Bosons with three-body repulsion on the breathing pyrochlore lattice at filling 2

Each site of the infinite breathing pyrochlore lattice (up and down tetrahedra share corners) holds any number of bosons, n = b†b. A site has 3 up bonds and 3 down bonds.
H = −Σ_up K_ij − ½ Σ_down K_ij + Σ u_i, with K_ij = b_i†b_j + h.c. and u = −6n(n − 1) + 10n(n − 1)(n − 2).
Bound e, the lowest energy per site at mean density ⟨n⟩ = 2.

Bounds and percentage ranges are rounded outwards (lower ends down, upper ends up). Gaps and other percentages come from the printed numbers.

Anderson's bound writes H as a sum of overlapping cluster Hamiltonians h, each at least its lowest level. Single bonds need no chemical potential here. Each h conserves N = Σ n, so small N can be diagonalized (levels at or near the minimum are rounded down, to certified floors). For the tail of large N, h is bounded by a sum of one-site floors, since ±K_ij ≤ n_i + n_j.
An up bond has h = −K₁₂ + (2/9)(u₁ + u₂). On |2, 2⟩, |3, 1⟩, |4, 0⟩ (symmetrized) it is [−16/3, −2√3, 0; −2√3, 16/3, −2; 0, −2, 112/3]. For N = 0…4 the lowest levels are 0, −1, −3.737, −4.958, −6.3671. For whole n the floor is (20/9)n³ − 8n² + (43/9)n ≥ 8n − 65/3 on each end, so h ≥ 8N − 130/3, which is at least −3.3334 from N = 5 on.
A down bond has 1/2 times the h of an up bond.
So e ≥ 3/2 × (−6.3671) + 3/2 × (−3.1836) ≥ −14.327.

For the star of bonds around a site, let h be 0.75u − 7.93n at the centre, plus the mean of 0.19u − 1.04n − 1.5K over its 3 up neighbours, plus the mean of 0.06u + 0.24n − 0.75K over its 3 down neighbours. For N = 0…17 the lowest levels are 0, −8.05, −24.972, −25.54, −26.61, −27.249, −28.224, −28.869, −29.767, −29.784, −29.932, −29.976, −30.083, −30.119, −30.1806, −29.584, −28.828, −27.908, and none is below −26.436 from there to N = 20. For whole n the floor is 7.5n³ − 27n² + 9.32n ≥ 2.7n − 34.76 on the centre, (19/30)n³ − 2.28n² + 0.8n ≥ 2.7n − 9.12 on each of 3 tips and 0.2n³ − 0.72n² + 0.35n ≥ 2.7n − 8.13 on each of 3 tips, so h ≥ 2.7N − 86.51, which is at least −29.81 from N = 21 on. The stars add up to H with u replaced by u − 8.73n, so e ≥ 17.46 − 30.1806 ≥ −12.721.

Trial states bound e from above. The best Gutzwiller product of one-site states that was found has n = 2. On-site energy −12 and hopping 0 give e ≤ −12.000. Products of clusters of 2 sites, holding 1/3 of the up bonds, give −12.124. Those of 3 sites, holding 1/2 of the up bonds and 1/6 of the down bonds, give −12.222. Those of 4 sites, holding all the up bonds, give −12.461.

In the table, a cluster's bonds first have equal weights within a class, each with its share of its ends. Then each u, n and bond gets its own weight. The chemical potential is optimized for every entry. Sectors up to the listed N are certified one by one, on symmetric states, which hold the lowest level by Perron–Frobenius. A star's rim is the bonds among its tips. A 4-clique is four mutually bonded sites. Gaps from the reweighted bounds to −12.461 are relative to T = 1.01, the size of the hopping energy in the cluster product.
clusters | sites | N ≤ | states in the largest sector | e ≥ (equal) | e ≥ (reweighted) | gap | seconds
bonds | 2, 2 | 24 | 13 | −14.326 | −14.326 | 185% | 0.2
triangles | 3, 3 | 9 | 12 | −13.505 | −13.505 | 103% | 0.1
4-cliques | 4, 4 | 12 | 34 | −13.139 | −13.139 | 67% | 0.2
stars | 7 | 20 | 12679 | −12.867 | −12.721 | 26% | 14
stars with their rims | 7 | 20 | 12679 | −12.940 | −12.715 | 25% | 14

Once averaged over the lattice's symmetries, a state has the same ⟨n⟩, ⟨u⟩ and ⟨K⟩ throughout each class, and reweighting exploits that. The optimum of the equally weighted stars with their rims has these uncertified averages:
part | averages | its best share of the class's u or K
α: 1 site of degree 6 | ⟨n⟩ = 2.00, ⟨u⟩ = −10.74 | 0.70
β: 3 sites of degree 3 | ⟨n⟩ = 2.00, ⟨u⟩ = −10.76 | 0.25
γ: 3 sites of degree 3 | ⟨n⟩ = 2.00, ⟨u⟩ = −11.01 | 0.05
3 up bonds α–β | ⟨K⟩ = 0.93 | 0.91
3 down bonds α–γ | ⟨K⟩ = 0.61 | 1.00
3 up bonds β–β | ⟨K⟩ = 1.09 | 0.09
3 down bonds γ–γ | ⟨K⟩ = 1.01 | <0.01
After reweighting, ⟨u⟩ = −10.94 on sites, ⟨K⟩ = 0.85 on up bonds and ⟨K⟩ = 0.67 to 0.92 on down bonds. Leaving the weights of n, of u or of the bonds unoptimized gives −12.792, −12.906 or −12.937. With all weights free, also making equivalent sites agree on every P(n) up to n = 5 gives −12.714. At the reweighted optimum (−12.715) the 7-site cluster has N = 14, and P(n) ≈ <0.001, 0.022, 0.956, 0.022, <0.001, … on a site of degree 6, against <0.001, 0.011, 0.977, 0.012, <0.001, … in the cluster product. Thus −12.714 ≤ e ≤ −12.461, and the Gutzwiller bound is too high by 45% to 71% of T.

With the hopping scaled by s, using reweighted 4-cliques:
s | e ≥ | Gutzwiller e ≤ | its largest |⟨b⟩|
1/4 | −12.058 | −12.000 | 0
1/2 | −12.247 | −12.000 | 0
3/4 | −12.599 | −12.000 | 0
5/4 | −13.879 | −12.154 | 0.61
3/2 | −14.817 | −12.779 | 0.84
2 | −17.198 | −14.828 | 1.03
As e is concave in s, the true hopping energy at s = 1 is at least (−14.817 + 12.461)/0.5 = −4.712 and at most (−12.461 + 12.058)/0.75 < −0.537.